Seven quantum particles joined as a network of 10 bonds: bounds from springs

Seven distinguishable particles of mass 1, except that number 2 has mass 2, move in the one-dimensional continuum at zero total momentum. They are bonded along 13, 15, 16, 25, 26, 27, 35, 36, 45, 46, and H = Σpᵢ²/2mᵢ + Σ_bonds v(r), with ħ = 1. Bound the ground-state energy E for v = ln r and v = r⁶.

Bounds are rounded outwards (lower ones down, upper ones up), and the constants in their formulas in the safe direction; error margins can move even an exact value by one in its last digit. Percentages come from the printed numbers.

If the kinetic energy is at least Σap², with each p conjugate to its bond, then E is at least the sum of the lowest levels e(a) of ap² + v. The naive split divides each particle's 1/2m equally among its bonds. Any springs kr²/2 on the bonds give a split that wastes nothing: if their ground state has ⟨r²⟩ = (1/2)D on a bond, then a = kD²/2 and p = Σₗ⟨rₗ·r⟩pₗ/⟨r²⟩ (optimized Hall–Post). In the tables D, a and e are rounded down in turn, and sums count each bond of a row. For k = 1 the normal modes' z = ω² solve (z − 2)²(z − 4)²(2z² − 13z + 8) = 0, and are 0.688, 2, 2, 4, 4, 5.81, so Σω = ΣD ≈ 10.07.
bonds | naive a | D | a
13 | 1/6 + 1/6 = 1/3 | 0.99999 | 0.49999
15, 16, 35, 36 | 1/6 + 1/8 = 7/24 | 0.98088 | 0.48106
25, 26 | 1/12 + 1/8 = 5/24 | 0.89418 | 0.39977
27 | 1/12 + 1/2 = 7/12 | 1.18799 | 0.70566
45, 46 | 1/4 + 1/8 = 3/8 | 1.08444 | 0.58800

For v = ln r, scaling gives e(a) ≥ −0.529838 + (ln a)/2. The best springs obey k ∝ 1/D, solved by iteration (0.06 s) and rounded.
bond | naive e | e at k = 1 | tuned k | D | a | e
13 | −1.0792 | −0.8765 | 0.85 | 1.07520 | 0.49132 | −0.8852
15 (×4) | −1.1460 | −0.8958 | 0.88 | 1.04819 | 0.48342 | −0.8933
25 (×2) | −1.3142 | −0.9883 | 1 | 0.91851 | 0.42183 | −0.9615
27 | −0.7994 | −0.7042 | 0.61 | 1.50847 | 0.69402 | −0.7125
45 (×2) | −1.0203 | −0.7954 | 0.75 | 1.22680 | 0.56438 | −0.8159
Summing over bonds gives E ≥ −11.1316 (naive), −8.7313 (k = 1) and −8.7257 (tuned k). Parabolas α + 4.72 kr²/2 that touch v lie above it, so envelope theory gives Σα + (1/2)Σω ≤ −11.8872 + 4.6006 × √4.72, and E ≤ −1.8921. A Gaussian with variances sD has ⟨H⟩ ≤ 1.1502/s + 5 ln s − 5.8964, so E ≤ −8.2439 at s = 0.23. Write it as exp(−ρ²/4s). Any function of this hyperradius ρ sees at most −0.76680∇² + 10 ln ρ − 13.976 in 6 dimensions, the operator that reproduces those terms, so E ≤ −8.3728.
Thus −8.7257 ≤ E ≤ −8.3728. Relative to ⟨T⟩ = 5, the three splits fall short by 55%, 7.2% and 7.1%, and the envelope misses by 130%. Tuning the springs closes 2% of the gap left at k = 1.

For v = r⁶, scaling gives e(a) ≥ 1.1448 a^(3/4). The best springs obey k ∝ D², solved by iteration (0.06 s) and rounded.
bond | naive e | e at k = 1 | tuned k | D | a | e
13 | 0.5022 | 0.6806 | 0.84 | 1.09764 | 0.50602 | 0.6868
15 (×4) | 0.4543 | 0.6612 | 0.82 | 1.08130 | 0.47937 | 0.6595
25 (×2) | 0.3530 | 0.5755 | 0.73 | 1.02278 | 0.38181 | 0.5560
27 | 0.7641 | 0.8814 | 1 | 1.19362 | 0.71236 | 0.8876
45 (×2) | 0.5485 | 0.7687 | 0.92 | 1.14802 | 0.60625 | 0.7865
Summing over bonds gives E ≥ 4.8865 (naive), 6.8952 (k = 1) and 6.8974 (tuned k). Parabolas α + 1.46 kr²/2 that touch v lie below it, so envelope theory gives Σα + (1/2)Σω ≥ −1.8611 + 4.6339 × √1.46, and E ≥ 3.7380. A Gaussian with variances sD has ⟨H⟩ ≤ 1.1585/s + 198.70 s³, so E ≤ 7.3569 at s = 0.21. Functions of its hyperradius see at most −0.77234∇² + 0.41396 ρ⁶ in 6 dimensions, so E ≤ 7.1516.
Thus 6.8974 ≤ E ≤ 7.1516. Relative to the best upper bound, the three splits fall short by 32%, 3.6% and 3.6%, and the envelope misses by 48%. Tuning the springs closes under 1% of the gap left at k = 1.